A ground-state bootstrap for the Kitaev chain in a field

Each cell n ∈ ℤ has two spins ½, with Pauli matrices (Xₙ, Yₙ, Zₙ) and (X′ₙ, Y′ₙ, Z′ₙ), and

H = Σₙ [−XₙX′ₙ − 0.5 (Y′ₙYₙ₊₁ + Zₙ + Z′ₙ)].

Without a trial state, bound ⟨Y′ₙYₙ₊₁⟩ and the energy per cell, e, in every translation-invariant ground state.

Bounds are rounded outwards (lower ones down, upper ones up). Widths and percentages come from the printed bounds.

A ground state is stationary and no local operator A can lower its energy, so ⟨[H, A]⟩ = 0 and ⟨A†[H, A]⟩ ≥ 0. For example,

[H, Xₙ] = 2i(−0.5Yₙ + 0.5Y′ₙ₋₁Zₙ),
[H, Zₙ] = 2i(−0.5Y′ₙ₋₁Xₙ + YₙX′ₙ),
[H, X′ₙ] = 2i(−0.5Y′ₙ + 0.5Z′ₙYₙ₊₁),
[H, Z′ₙ] = 2i(XₙY′ₙ − 0.5X′ₙYₙ₊₁).

A semidefinite program over locally translation-invariant density matrices on four spins (ordered 1, 1′, 2, …) gives only ⟨Y′ₙYₙ₊₁⟩ ≥ −1. Each line adds one equation, or the real part of one inequality, rescaled and with its strings translated to the origin. It was picked for its gain and brevity, from up to 12 violated ones tried at that step. Its value at the previous optimum and the program's new bound follow.
- A = 2Z′₁ − 2iX₁Y′₁ − Z₁Z′₁: ⟨4Z₁ + 2Z′₁ + 7X₁X′₁ + Y₁Y′₁ + 5Y′₁Y₂ + Y₁Z′₁Y₂ − 2Z₁Y′₁Y₂⟩ ≥ 8 (was −5.00), and now ⟨Y′ₙYₙ₊₁⟩ ≥ −0.146.
- A = Z′₁ − Y₁Y′₁ + 2Z₁Z′₁: ⟨Z₁ − Z′₁ − X₁X′₁ − Y₁Y′₁ − 9Y′₁Y₂ − Y₁Z′₁Y₂ − 4Z₁Y′₁Y₂⟩ ≤ 0 (was 2.32), and now ⟨Y′ₙYₙ₊₁⟩ ≥ −0.083.
- A = 2X′₁ + iY′₁ + iZ₁Y′₁: ⟨4Z₁ − 6Z′₁ − 2X₁X′₁ − 2Z₁Z′₁ − 5Y′₁Y₂⟩ ≤ −4 (was 1.94), and now ⟨Y′ₙYₙ₊₁⟩ ≥ −0.076.
- A = Y′₁X₂: ⟨Z₁ + X′₁X₂ − Y′₁Y₂ − 2X₁Z′₁X₂⟩ = 0 (was 0.85), and now ⟨Y′ₙYₙ₊₁⟩ ≥ −0.019.

Starting afresh from ⟨Y′ₙYₙ₊₁⟩ ≤ 1:
- A = X′₁ + 2iY′₁ − X₁Z′₁: ⟨Z₁ + 7Z′₁ + 11X₁X′₁ + Y₁Y′₁ + 3Y′₁Y₂ − Y′₁Z₂Y′₂⟩ ≥ 12 (was 3.00), and now ⟨Y′ₙYₙ₊₁⟩ ≤ 0.717.
- A = X₁ + 2iY₁ − Z₁X′₁: ⟨7Z₁ + Z′₁ + 11X₁X′₁ + Y₁Y′₁ + 3Y′₁Y₂ − Y₁Z′₁Y₂⟩ ≥ 12 (was 8.83), and now ⟨Y′ₙYₙ₊₁⟩ ≤ 0.632.
- A = Y′₁X₂: ⟨Z₁ + X′₁X₂ − Y′₁Y₂ − 2X₁Z′₁X₂⟩ = 0 (was −0.79), and now ⟨Y′ₙYₙ₊₁⟩ ≤ 0.555.
- A = X′₁Y₂: ⟨Z′₁ + X′₁X₂ − Y′₁Y₂ − 2X′₁Z₂X′₂⟩ = 0 (was −0.63), and now ⟨Y′ₙYₙ₊₁⟩ ≤ 0.539.

Starting afresh from e ≤ 1.501:
- A = 2Z₁ − iX₁Y′₁ − 2iY₁X′₁: ⟨9Z₁ + 9Z′₁ + 18X₁X′₁ − 8Y₁Y′₁ − 8Z₁Z′₁ + 9Y′₁Y₂ + 4Y′₁Y′₂⟩ ≥ 16 (was −40.33), and now e ≤ −0.539.
- A = Y′₁ − iZ₁X′₁ + 2Z₁Y′₁: ⟨Z₁ − 3Z′₁ − 2X₁X′₁ − 2Y₁Y′₁ − 2Z₁Z′₁ − 3Y′₁Y₂ + 2Y′₁Y₂Z′₂⟩ ≤ −2 (was 2.94), and now e ≤ −0.605.
- A = 2X₁ + 2iY₁ + iY₁Z′₁: ⟨9Z₁ − 4Z′₁ + 8X₁X′₁ + 4Z₁Z′₁ + 5Y′₁Y₂⟩ ≥ 8 (was −4.31), and now e ≤ −0.752.

The state may be averaged over complex conjugation and over the Pauli strings that commute with H, which settles many equations. With the remaining ones that fit the window (for single strings A within it), and the inequalities of all A on k adjacent spins, the bounds are as follows. Widths are those of e, relative to the estimate |e| ≈ 1.48054 from the trial state below.

spins | k | equations | ⟨Y′ₙYₙ₊₁⟩ | e | width / |e| | time
3 | 1 | 4 | −0.068 to 0.827 | −1.530 to −0.999 | 36% | 0.08 s
4 | 2 | 12 | 0.155 to 0.448 | −1.501 to −1.411 | 6.1% | 0.1 s
5 | 3 | 64 | 0.252 to 0.279 | −1.4829 to −1.4778 | 0.34% | 1 s
6 | 3 | 240 | 0.252 to 0.279 | −1.4829 to −1.4779 | 0.34% | 15 s

A matrix-product state of bond dimension 16 has ⟨Y′ₙYₙ₊₁⟩ = 0.2652 and proves e ≤ −1.48054. On five spins:

conditions | ⟨Y′ₙYₙ₊₁⟩
equations only | −0.838 to 0.838
equations, k = 1 | 0.034 to 0.683
equations, k = 2 | 0.207 to 0.325
equations, k = 3 | 0.252 to 0.279
e ≤ −1.48054 only | 0.226 to 0.330
equations, k = 3, e ≤ −1.48054 | 0.262 to 0.279

The interval from commutators, of width 0.027, is 3.9 times narrower than the one from the trial energy, of width 0.104. On five spins positivity alone gives e ≥ −1.4829, and commutators add nothing to these digits. Without a trial state, the best bounds are 0.252 ≤ ⟨Y′ₙYₙ₊₁⟩ ≤ 0.279 and −1.4829 ≤ e ≤ −1.4779. They come from the first table's row for six spins. The programs' certificates are not printed.